Weighted cluster bounds for the Kondo lattice model on the square bilayer at n = 1/4

Spin-½ electrons move on an infinite two-dimensional lattice with sites A and B in each cell. Each site i also has a localized spin ½, labelled i′. Each cell's bonds, with the far end's cell offset in brackets, are of two types:
  α: A–A(1,0), B–B(1,0), A–A(0,1), B–B(0,1), with t = 1
  β (between the layers): A–B, with t = 1.5
Each site has five bonds.

  H = −Σ_bonds t T_ij + Σ_sites J_K S_i·S_i′,

with T_ij = Σ_σ (c†_iσ c_jσ + h.c.), n_i = n_i↑ + n_i↓ and S_i the spin at i. Here J_K = 3. There are n = 1/4 electrons per site, or 1/2 per cell, and e is the ground-state energy per site. How well do clusters of 2 to 6 sites, and stars, bound e from below?

Bounds are rounded outwards (lower ones down, upper ones up), and levels are rounded down unless marked “about”; a tiny safety margin can shift even round values. Unless stated otherwise, gaps and percentages come from the printed numbers.

Single bonds. Sharing each site's terms equally among its bonds writes H − μ Σ n_i, with μ = −6.6, as a sum of two-site operators h.
  α, 4 per cell: h = −T_12 + 0.6(S_1·S_1′ + S_2·S_2′) + 1.32(n_1 + n_2). With N = 0 to 4 electrons the lowest levels are 0, 1.17 − 0.1√139 ≥ −0.0090, 0.5475, 3.81 − 0.1√139 ≥ 2.6310 and 5.28.
  β, 1 per cell: h = −1.5 T_12 + 0.6(S_1·S_1′ + S_2·S_2′) + 1.32(n_1 + n_2). The levels are 0, 1.17 − 0.3√31 ≥ −0.5004, −0.4155, 3.81 − 0.3√31 ≥ 2.1396 and 5.28.
A cell has ⟨Σ n_i⟩ = 0.5, so e ≥ [4 × (−0.009) − 0.5004 − 6.6 × 0.5]/2 = −1.9182.

Stars. Give each site its own terms, with μ = −3.5, and half of each of its bonds. Its neighbours then enter through a single orbital 2, with hopping ½√(Σt²).
  Σt² = 4 × 1² + 1.5², so h = −1.25 T_12 + 3 S_1·S_1′ + 3.5 n_1, with lowest levels 0, 0.625 − 0.625√5 ≥ −0.7726, −0.9099, 4.125 − 0.125√629 ≥ 0.9900 and 7 for N = 0 to 4.
So e ≥ [2 × (−0.9099) − 3.5 × 0.5]/2 = −1.7849.

Upper bounds come from trial states. Uncorrelated sites, filled at random so as to minimize just the on-site terms, have energy −0.5625. A Fermi sea among frozen local spins (hardly any net spin) gives e ≤ −1.0843. Separate strips holding 3/5 of the bonds, in matrix-product states of bond dimension 120, give e ≤ −1.0990. A gap is the distance from a lower bound to −1.0990, relative to the energy −0.5625 + 1.0990 = 0.5365 gained over the uncorrelated sites.

Anderson's clusters. Averaging a ground state over the lattice's symmetries keeps its energy and gives equivalent terms equal means. All sites are equivalent. So if a cluster operator h has the same total coefficient, for each type of term, as one cell of H − μ Σ n_i, then 2e − 0.5μ = ⟨h⟩, which is at least the lowest level λ of h over all sectors of particle number and Sᶻ. Each bound has its own best μ, and a cluster's means refer to a mixture of the lowest states of h with the right density. The table gives the lower bound on e when each total is shared equally, and when the shares are optimized. Sites are named by position, so B10 is site B of cell (1,0).
row | sites | shape | bonds | largest sector | equal weights | optimized | gap | seconds
(a) | A00 B00 A01 | path | 1α 1β | 56 | −1.9948 | −1.7549 | 122% | <0.1
(b) | A00 B00 A01 B01 | 4-ring | 2α 2β | 346 | −1.7312 | −1.7312 | 118% | 0.1
(c) | A00 B00 A01 A10 | star | 2α 1β | 346 | −1.9699 | −1.7344 | 118% | 0.2
(d) | A00 B00 A01 B01 A10 | 4-ring, one dangling site | 3α 2β | 2252 | −1.7153 | −1.6462 | 102% | 3
(e) | A00 A01 B01 A02 A11 | star | 3α 1β | 2252 | −1.9589 | −1.6351 | 99.9% | 1
(f) | A00 B00 A01 B01 A10 B10 | two 4-rings | 4α 3β | 15184 | −1.6500 | −1.5936 | 92% | 41
(g) | A01 A10 A11 B11 A12 A21 | star | 4α 1β | 15184 | −2.0260 | −1.5702 | 88% | 43
With equal weights (e) and (g) each lose to some smaller cluster. Optimized, (d) with 5 sites beats every equal-weight row. At equal size, optimized (e) beats (d) and (g) beats (f) despite having fewer bonds.

Number the sites as listed, from 1. Row (a) has bonds α 13, β 12. Its optimized weights, at μ = −7.02, round to
  h = −4 T_13 − 1.5 T_12 + 2.44 S_1·S_1′ + 1.35 S_2·S_2′ + 2.21 S_3·S_3′ + 6.7 n_1 + 2.17 n_2 + 5.17 n_3.
With 0, 1, 2, … electrons the lowest levels are about 0.000, 0.0004, 1.12, 3.77, 7.42, 16.59, 28.08. The proved minimum gives e ≥ [−0.0001 − 7.02 × 0.5]/2 ≥ −1.7551. A separate certificate, not shown, has less rounded coefficients, and its own minimum over all particle numbers gives −1.7549.

Row (c) has bonds α 13 14, β 12. Its optimized weights, at μ = −5.41, round to
  h = −4(T_13 + T_14)/2 − 1.5 T_12 + 2.08 S_1·S_1′ + 1.16 S_2·S_2′ + 2.76(S_3·S_3′ + S_4·S_4′)/2 + 5.66 n_1 + 1.31 n_2 + 3.85(n_3 + n_4)/2.
The levels are about 0.00, −0.764, −0.62, −0.02, 1.50, 3.77, 6.58, 12.92, 21.64. The proved minimum gives e ≥ [−0.7637 − 5.41 × 0.5]/2 ≥ −1.7344.

Row (e) has bonds α 12 24 25, β 23. In its certificate, at μ = −5.01, h is the sum over rows of the coefficient times the average of the operators.
operators | equal share | mean at equal shares (uncertified) | optimized coefficient, rounded
S_i·S_i′, total 6:
  S_1·S_1′, S_4·S_4′, S_5·S_5′ | 3/5 | −0.04 | 2.75
  S_2·S_2′ | 1/5 | −0.29 | 2.24
  S_3·S_3′ | 1/5 | −0.06 | 1.01
n_i, total 10.02:
  n_1, n_4, n_5 | 3/5 | 0.14 | 3.24
  n_2 | 1/5 | 0.64 | 5.51
  n_3 | 1/5 | 0.18 | 1.27
The terms that leave no choice add −4(T_12 + T_24 + T_25)/3 − 1.5 T_23.
The levels are about 0.00, −0.765, −0.767, −0.43, −0.05, 1.01, 2.61, 4.38, 6.27, 11.78, 20.04. The proved minimum gives e ≥ [−0.7668 − 5.01 × 0.5]/2 = −1.6359. A separate certificate with less rounded coefficients gives −1.6351. Equal weights let ⟨n_2⟩ exceed ⟨n_1⟩ by 0.50, and the optimum brings both to about 0.25.

Reweighting (e) gains 0.3238, or 38% of its gap at equal weights. By the unrounded bounds of separate runs, reweighting only n_i gives 95% of that gain and only S_i·S_i′ gives 20%.

The gap 0.5361 of (e) splits among the terms of H by the difference of their uncertified means:
term | coefficient per site | mean in the bound | in the best trial state | part of the gap
T_ij on α bonds | −2 | 0.4629 | 0.1529 | 0.620
T_ij on β bonds | −0.75 | 0.4703 | 0.4483 | 0.017
S_i·S_i′ | 3 | −0.1189 | −0.1524 | −0.101

Result: −1.5702 ≤ e ≤ −1.0990, a gap of 88%. The lower bound comes from row (g), by a separate certificate that is not shown. The best mean-field energy found, −1.0843, is too high by 0.0147 to 0.4859.